Error bounds on the dipole moment μ_z of 4-(dimethylamino)pyridine

4-(Dimethylamino)pyridine, C₇H₁₀N₂, has the SMILES CN(C)c1ccncc1, whose order numbers its heavy atoms. Its heavy atoms are held planar, with these (x, y, z) in Å and their images under x → −x and y → −y: C1 (0, −1.26, 1.85), N2 (0, 0, 1.12), C4 (0, 0, −0.25), C5 (0, 1.20, −1.00), C6 (0, 1.13, −2.39), N7 (0, 0, −3.11), H on C1 (−0.89, −1.86, 1.62), H on C1 (0, −1.05, 2.92). The other hydrogens lie on the outer bisectors, with C–H = 1.09 Å. π means odd in x. Ĥ is the Coulomb Hamiltonian of 8 of its 12 valence π electrons (58 electrons in all are frozen) in 8 orbitals: π₃² π₄² π₅² π₆² of Hartree–Fock (RHF) in 6-31G, and the lowest 4 of the 5 virtual π combinations closest to the STO-3G space. Its rounded integrals define a finite-basis problem, not the continuum one. Energies are in mEh, with totals counted from E(RHF) = −379.616 Eh. The Fock levels are π₃ −532 (22% on N7), π₄ −435 (27% on N2), π₅ −344 (27% each on C5 and C9), π₆ −303 (33% on N2), π₇ 223 (36% on C4), π₈ 230 (27% each on C6 and C8), π₉ 445 (19% on C4) and π₁₀ 640 (53% on H). Percentages are uncertified weights of orbitals on atoms (all H together) and, below, of vectors in excitations i → a of the RHF determinant (only the largest are listed).

ψ is the lowest of 900 ¹A₁ states (in C₂v), and A is the dipole moment μ_z, Σqz over all charges q, about the centre of nuclear charge (in D). Operators are projected on these states. Enclose ⟨A⟩ in ψ from the means E, a and standard deviations σ, Δ of Ĥ, A in trial states φ: configuration interaction truncated by excitation rank. A sharp floor under the second level may be used. Bounds are rounded outwards. Widths are taken from the printed bounds; other table entries, intermediate steps and diagnostics use unrounded values.

As an exception, ratios quoted in the text come from the printed numbers. Bounds on sin θ and the margin after ± are rounded up, and the worst-case cos θ down.

The one-electron matrix of A has the rounded eigenvalues −10.4, −8.5, −1.5, 2.4, 2.7, 9.4 (×2), 12.9, and the frozen electrons add −15.8. Filling the unrounded ones from either end with 4 pairs gives A₋ = −52 ≤ A ≤ A₊ = 53. Shell by shell, RHF gives −15.836 (frozen electrons) + 2×5.553 (π₃) − 2×1.123 (π₄) + 2×5.745 (π₅) + 2×0.200 (π₆) ≈ 4.9. The determinant's Δ² = 2×4.19² (π₆ → π₇) + 2×3.35² (π₅ → π₈) + 2×0.607² (π₄ → π₉) + … ≈ 7.67², and its σ² = 233² is 13% π₅² → π₈², 10% π₃ π₅ → π₈ π₉ and 9.8% π₅ π₆ → π₇ π₈. The second ¹A₁ level (72% π₆ → π₇), rounded down, is β = 252. A verified Cholesky factorization of Ĥ − β plus a rank-one term proves that only ψ lies below it (this step needs the whole matrix, and is not timed below).

Write ψ = φ cos θ + χ sin θ, with χ ⊥ φ. Any admixture of levels above β adds to the spread of φ's energy, so (Temple, Eckart) tan θ ≤ σ/(β − E), which for CISD is 77.77/(252 + 64.3): at worst, sin θ = 0.2388 and cos θ = 0.9710. If B ⪰ 0 has mean b in φ, Cauchy–Schwarz gives ⟨B⟩ ≥ ⟨ψ|B|φ⟩²/b ≥ (b cos θ − Δ sin θ)²/b for a positive bracket (Weinhold). Here a = 4.8 and Δ = 6.646. For B = A + 52 the bracket is 56.8×0.9710 − 6.646×0.2388 = 53.6, so ⟨A⟩ ≥ −52 + 53.6²/56.8 ≈ −2. For B = 53 − A the bracket is 48.2×0.9710 − 6.646×0.2388 = 45.2, so ⟨A⟩ ≤ 53 − 45.2²/48.2 ≈ 11. Without Δ, the bound a ± (A₊ − A₋) sin θ = 4.8 ± 25.1 is 3.9 times as wide.

The same steps for each trial state, with the milliseconds taken to find it, give:
φ | dimension | ms | E | σ | a | Δ | sin θ ≤ | lower | upper
RHF | 1 | <0.1 | 0.0 | 233 | 4.9 | 7.67 | 0.679 | −29 | 35
CISD | 81 | 1 | −64.3 | 77.8 | 4.8 | 6.65 | 0.239 | −2 | 11
CISDT | 289 | 5 | −65.6 | 68.7 | 4.7 | 6.56 | 0.212 | −1 | 10
CISDTQ | 611 | 38 | −68.7 | 10.1 | 4.72 | 6.46 | 0.0316 | 4.25 | 5.18
CISDTQ5 | 819 | 86 | −68.7 | 8.81 | 4.71 | 6.46 | 0.0275 | 4.31 | 5.11
CISDTQ56 | 891 | 120 | −68.8 | 0.237 | 4.714 | 6.46 | 0.000741 | 4.704 | 4.724

The RHF value, 4.9156, is first excluded by CISDTQ56, and that proves that correlation in this space lowers ⟨A⟩ by 0.191 to 0.212 D. ⟨A⟩ is positive, as CISDTQ is the first to prove. The width at CISDTQ56 is 9.9% of 0.202, the distance from RHF's 4.916 to the uncertified true 4.714.

Diagonalization (uncertified) gives E₀ = −68.76 and ⟨A⟩ = 4.7142, and locates the slack. For some of the trial states, the table compares the bound on sin θ that an exact E₀ would allow with the true value, and then shows what the error χ is made of and how much it changes ⟨A⟩:
φ | E − E₀ | Eckart's √((E − E₀)/(β − E₀)) | true sin θ | χ | unsigned cosine of χ and (A − a)φ | linear term, sin 2θ ⟨χ, Aφ⟩ | ⟨A⟩ − a
CISD | 4.4 | 0.12 | 0.062 | 55% quadruples | 0.11 | −0.088 | −0.091
CISDT | 3.1 | 0.099 | 0.049 | 89% quadruples | 0.050 | −0.032 | −0.036
CISDTQ | 0.042 | 0.012 | 0.0042 | 67% 6-fold excitations | 0.032 | −0.0017 | −0.0017
CISDTQ5 | 0.030 | 0.0097 | 0.0035 | 98% 6-fold excitations | 0.012 | −0.00052 | −0.00055
CISDTQ56 | 1.4×10⁻⁵ | 0.00021 | 5.8×10⁻⁵ | 65% 8-fold excitations | 0.00093 | −7.0×10⁻⁷ | −7.1×10⁻⁷

At CISDT, the bound on sin θ is 4.3 times the truth: it allows for an error only 321 above E₀, while the root-mean-square excitation is 1410. For CISDT, (A − a)φ is 90% singles and χ mainly quadruples, and taking the two as parallel overstates the linear term 20-fold.

With CISDTQ56's sin θ ≤ 0.000741, other observables are bounded too:
observable | range | RHF | a | Δ | lower | upper
number of promoted electrons, the total occupation of the orbitals that RHF leaves empty | [0, 8] | 0 | 0.1919 | 0.605 | 0.1909 | 0.1928
spatial extent, Σr² over the 8 active electrons, about the centre of nuclear charge (in a₀²) | [85, 203] | 138.903 | 138.417 | 10.5 | 138.401 | 138.433